The anatomy of a DQG certificate for thiourea (CH₄N₂S), (12e, 10o)

The model geometry is C2, with these bond lengths in Å: each C–N 1.36; C–S 1.66; N1–H1, N2–H3 1.01; N1–H2, N2–H4 1.01. Angles: N2–C–N1 115°, H1–N1–C 116°, H2–N1–C 122°. Dihedrals: N2–C–N1–H1 174°, H2–N1–C–N2 19°, S–C–N1–H1 −6°. H is the Coulomb Hamiltonian of 12 electrons in the 10 natural orbitals of a ¹A CASSCF/def2-SVP solution, with 14 inner orbitals (8 a, 6 b) kept full. This finite model is defined by its integrals in double precision, and its lower bounds say nothing about the continuum.

Orbitals (C2 labels; main atomic weights):
1 (b): π(C–N); N 2p 76%, C 2p 18%
2 (a): nonbonding; N 2p 97%
3 (a): σ(N1–H1, N2–H3); N 2p 48%, H1/H3 1s 34%
4 (b): σ(N1–H1, N2–H3); N 2p 51%, H1/H3 1s 38%
5 (a): σ(C–S); S 3p 49%, C 2p 29%
6 (b): π(C–S); S 3p 76%, C 2p 22%
7 (b): π*(C–N, C–S); C 2p 57%, N 2p 20%
8 (a): σ*(C–S); S 3p 47%, C 2p 20%
9 (b): σ*(N1–H1, N2–H3); H1/H3 1s 58%, N 2p 26%
10 (a): σ*(N1–H1, N2–H3); H1/H3 1s 59%, N 2p 22%

The determinant Φ with occupations |2222220000⟩ lies at −546.3998 hartree. E is H's lowest singlet eigenvalue, in millihartree (mEh) from there, and −E will be called the correlation energy. Which spin and symmetry blocks of the D, Q and G conditions carry the lower bound, and which squares hold its slack?

Energy bounds are rounded outwards (lower ones down, upper ones up). The gaps and percentages that follow come from the printed numbers, except the channels' shares in Φ and Ψ, which are rounded to add up to 100%.

⟨H⟩ is linear in the one- and two-electron density matrices (the moments), so its minimum under conditions that every state obeys is a lower bound, here certified in interval arithmetic. The minimizing moments are called the optimum. With annihilators a, occupations n = a†a and their total N, ⟨B†B⟩ ≥ 0 for any linear combination B of monomials aa (D), a†a† (Q) or a†a (G). The moments are spin-invariant, and obey the sum rules ⟨X(N − 12)⟩ = ⟨XS_z⟩ = 0 for X = 1 or a†a. So the 12 electrons form 21 singlet and 45 triplet pairs, and the 8 holes 10 and 18. The singlet operators are P(p,q) = (a_p↑a_q↓ + a_q↑a_p↓)/√2, P(p,p) = a_p↑a_p↓ and C(p,q) = (a†_p↑a_q↑ + a†_p↓a_q↓)/√2, and the triplets are represented by R(p,q) = a_p↑a_q↑ and M(p,q) = a†_p↑a_q↓. Each condition thus splits into a singlet and a triplet channel, which are matrices with a row for each operator.

Full CI (6,980 ¹A functions) gives a state Ψ with the leading weights |2222220000⟩ 0.949, |2222111100⟩ 0.011, |2222202000⟩ 0.0074, |2211220011⟩ 0.0073, |2222020200⟩ 0.0060, |0222222000⟩ 0.0022 and occupations 1.993, 1.993, 1.983, 1.981, 1.973, 1.971, 0.042, 0.026, 0.019, 0.018. Ψ proves E ≤ −85.29 and is numerically exact, so a lower bound's gap to that is its own slack. DQG gives E ≥ −91.64 in 2.3 s, a gap of 6.35 mEh, or 7.4% of the correlation energy.

The multipliers found write H − L = Σ w B†B, with L the bound and w ≥ 0 in mEh, up to the sum rules and the spin average. So in Φ the squares add up to −L = 91.64 mEh. These are the largest, with the leading terms of each normalized B (all such details are uncertified).
block | terms of B that annihilate Φ | its other terms | w | ⟨B†B⟩ in Φ | product
G singlet A | 0.64 C(5,8) − 0.31 C(4,9) − 0.30 C(6,7) + … | 0.18 C(5,5) − 0.16 C(4,4) − 0.14 C(3,3) − 0.11 C(7,6) + 0.09 C(8,5) + … | 901 | 0.022 | 19.8
G singlet A | 0.48 C(4,9) − 0.47 C(3,10) + 0.31 C(8,8) + … | 0.30 C(5,5) − 0.23 C(4,4) − 0.23 C(3,3) + 0.22 C(6,6) − 0.05 C(2,2) + … | 1502 | 0.0079 | 11.9
G singlet A | 0.57 C(5,8) + 0.41 C(4,9) − 0.41 C(3,10) + … | −0.25 C(5,5) + 0.16 C(4,4) + 0.14 C(3,3) − 0.14 C(6,6) − 0.07 C(7,6) + … | 840 | 0.013 | 10.9
G singlet B | 0.43 C(9,10) − 0.43 C(3,4) + 0.42 C(10,9) + … | −0.03 C(10,4) − 0.03 C(7,2) + 0.03 C(9,3) | 2137 | 0.0033 | 7.05
That is 54% of the sum.

In Ψ they add up to the gap, and the bound would be exact if every B annihilated Ψ. These are the largest there.
block | terms of B that annihilate Φ | its other terms | w | ⟨B†B⟩ in Ψ | product
G singlet B | 0.43 C(9,10) − 0.43 C(3,4) + 0.42 C(10,9) + … | −0.03 C(10,4) − 0.03 C(7,2) + 0.03 C(9,3) | 2137 | 0.00026 | 0.556
G singlet A | 0.48 C(4,9) − 0.47 C(3,10) + 0.31 C(8,8) + … | 0.30 C(5,5) − 0.23 C(4,4) − 0.23 C(3,3) + 0.22 C(6,6) − 0.05 C(2,2) + … | 1502 | 0.00034 | 0.511
G singlet A | 0.64 C(5,8) − 0.31 C(4,9) − 0.30 C(6,7) + … | 0.18 C(5,5) − 0.16 C(4,4) − 0.14 C(3,3) − 0.11 C(7,6) + 0.09 C(8,5) + … | 901 | 0.00050 | 0.451
G singlet A | 0.57 C(5,8) + 0.41 C(4,9) − 0.41 C(3,10) + … | −0.25 C(5,5) + 0.16 C(4,4) + 0.14 C(3,3) − 0.14 C(6,6) − 0.07 C(7,6) + … | 840 | 0.00053 | 0.445
That is 31% of the sum.

Each channel's share of those two sums, over all its squares before rounding, and the bound without it:
channel | rows | in Φ | in Ψ | E ≥ without it | factor on the gap
D singlet | 55 | 7% | 7% | −93.30 | ×1.26
D triplet | 45 | < 1% | < 1% | −91.64 | ×1.00
Q singlet | 55 | 11% | 13% | −101.01 | ×2.48
Q triplet | 45 | < 1% | 8% | −93.34 | ×1.27
G singlet | 100 | 65% | 58% | −306 | ×34.8
G triplet | 100 | 17% | 14% | −101.54 | ×2.56

Without the G singlet, the optimum violates G, for example on orbitals 4 [σ(N1–H1, N2–H3)], 5 [σ(C–S)], 6 [π(C–S)], 7 [π*(C–N, C–S)], 8 [σ*(C–S)] and 9 [σ*(N1–H1, N2–H3)]. Take B₁ = a†₈↓a₅↓, B₂ = a†₆↓a₇↓ and B₃ = a†₄↑a₉↑.
rounded mean of | Ψ | optimum
B₁†B₁ = n₅↓(1−n₈↓) = n₅↓ − n₅↓n₈↓ | 0.986 | 0.932
B₂†B₂ = (1−n₆↓)n₇↓ = n₇↓ − n₆↓n₇↓ | 0.014 | 0.072
B₃†B₃ = (1−n₄↑)n₉↑ = n₉↑ − n₄↑n₉↑ | 0.005 | 0.037
B₁†B₂ = a†₅↓a₈↓a†₆↓a₇↓ = −a†₅↓a†₆↓a₈↓a₇↓ | 0.046 | 0.232
B₁†B₃ = a†₅↓a₈↓a†₄↑a₉↑ = −a†₄↑a†₅↓a₉↑a₈↓ | 0.004 | 0.215
B₂†B₃ = a†₇↓a₆↓a†₄↑a₉↑ = −a†₄↑a†₇↓a₉↑a₆↓ | 0.002 | −0.006
For B = B₁ − 2B₂ − 2B₃, the last column gives ⟨B†B⟩ = 0.932 + 4×0.072 + 4×0.037 − 4×0.232 − 4×0.215 − 8×0.006 = −0.468, against 0.878 in Ψ.

Without the G triplet, the optimum violates G, for example on orbitals 5 [σ(C–S)] and 8 [σ*(C–S)]. Take B₁ = a†₅↑a₅↓ and B₂ = a†₈↑a₈↓.
rounded mean of | Ψ | optimum
B₁†B₁ = (1−n₅↑)n₅↓ = n₅↓ − n₅↑n₅↓ | 0.006 | 0.001
B₂†B₂ = (1−n₈↑)n₈↓ = n₈↓ − n₈↑n₈↓ | 0.006 | −0.001
B₁†B₂ = a†₅↓a₅↑a†₈↑a₈↓ = a†₅↓a†₈↑a₈↓a₅↑ | −0.006 | −0.007
The last column's −0.001 for B₂ is already impossible, and the cross term makes it worse. For B = B₁ + B₂, ⟨B†B⟩ = 0.001 − 0.001 − 2×0.007 = −0.014, against 0.000 in Ψ.

Without the Q singlet, the optimum violates Q, for example on orbitals 6 [π(C–S)] and 7 [π*(C–N, C–S)]. Take B₁ = a†₇↑a†₇↓ and B₂ = a†₆↑a†₆↓.
rounded mean of | Ψ | optimum
B₁†B₁ = (1−n₇↑)(1−n₇↓) = 1 − n₇↑ − n₇↓ + n₇↑n₇↓ | 0.971 | 0.956
B₂†B₂ = (1−n₆↑)(1−n₆↓) = 1 − n₆↑ − n₆↓ + n₆↑n₆↓ | 0.009 | 0.000
B₁†B₂ = a₇↓a₇↑a†₆↑a†₆↓ = a†₆↑a†₆↓a₇↓a₇↑ | −0.086 | −0.118
In the last column B₂ has a mean square of about zero, which by Cauchy–Schwarz leaves no room for such a cross term. For B = B₁ + 6B₂, ⟨B†B⟩ = 0.956 + 36×0.000 − 12×0.118 = −0.460, against 0.263 in Ψ.

Without the Q triplet, the optimum violates Q, for example on orbitals 1 [π(C–N)] and 7 [π*(C–N, C–S)]. For B = a†₁↑a†₇↑, B†B = (1−n₁↑)(1−n₇↑) = 1 − n₁↑ − n₇↑ + n₁↑n₇↑ has the mean 0.0002 in Ψ, but −0.0014 in that optimum.

Without the D singlet, the optimum violates D, for example on orbitals 8 [σ*(C–S)] and 9 [σ*(N1–H1, N2–H3)]. Take B₁ = a₈↓a₈↑ and B₂ = a₉↓a₉↑.
rounded mean of | Ψ | optimum
B₁†B₁ = n₈↑n₈↓ | 0.0070 | 0.0075
B₂†B₂ = n₉↑n₉↓ | 0.0041 | 0.0024
B₁†B₂ = a†₈↑a†₈↓a₉↓a₉↑ | 0.0001 | −0.0067
In the last column the cross term's size exceeds the Cauchy–Schwarz limit √(0.0075×0.0024) = 0.0042. For B = B₁ + B₂, ⟨B†B⟩ = 0.0075 + 0.0024 − 2×0.0067 = −0.0035, against 0.0113 in Ψ.

Dropping a single symmetry block of G gives these lower bounds, and factors on the gap.
symmetry | rows | singlet | triplet
A | 50 | −268.6 (×28.9) | −99.76 (×2.28)
B | 50 | −155.4 (×11.0) | −97.56 (×1.93)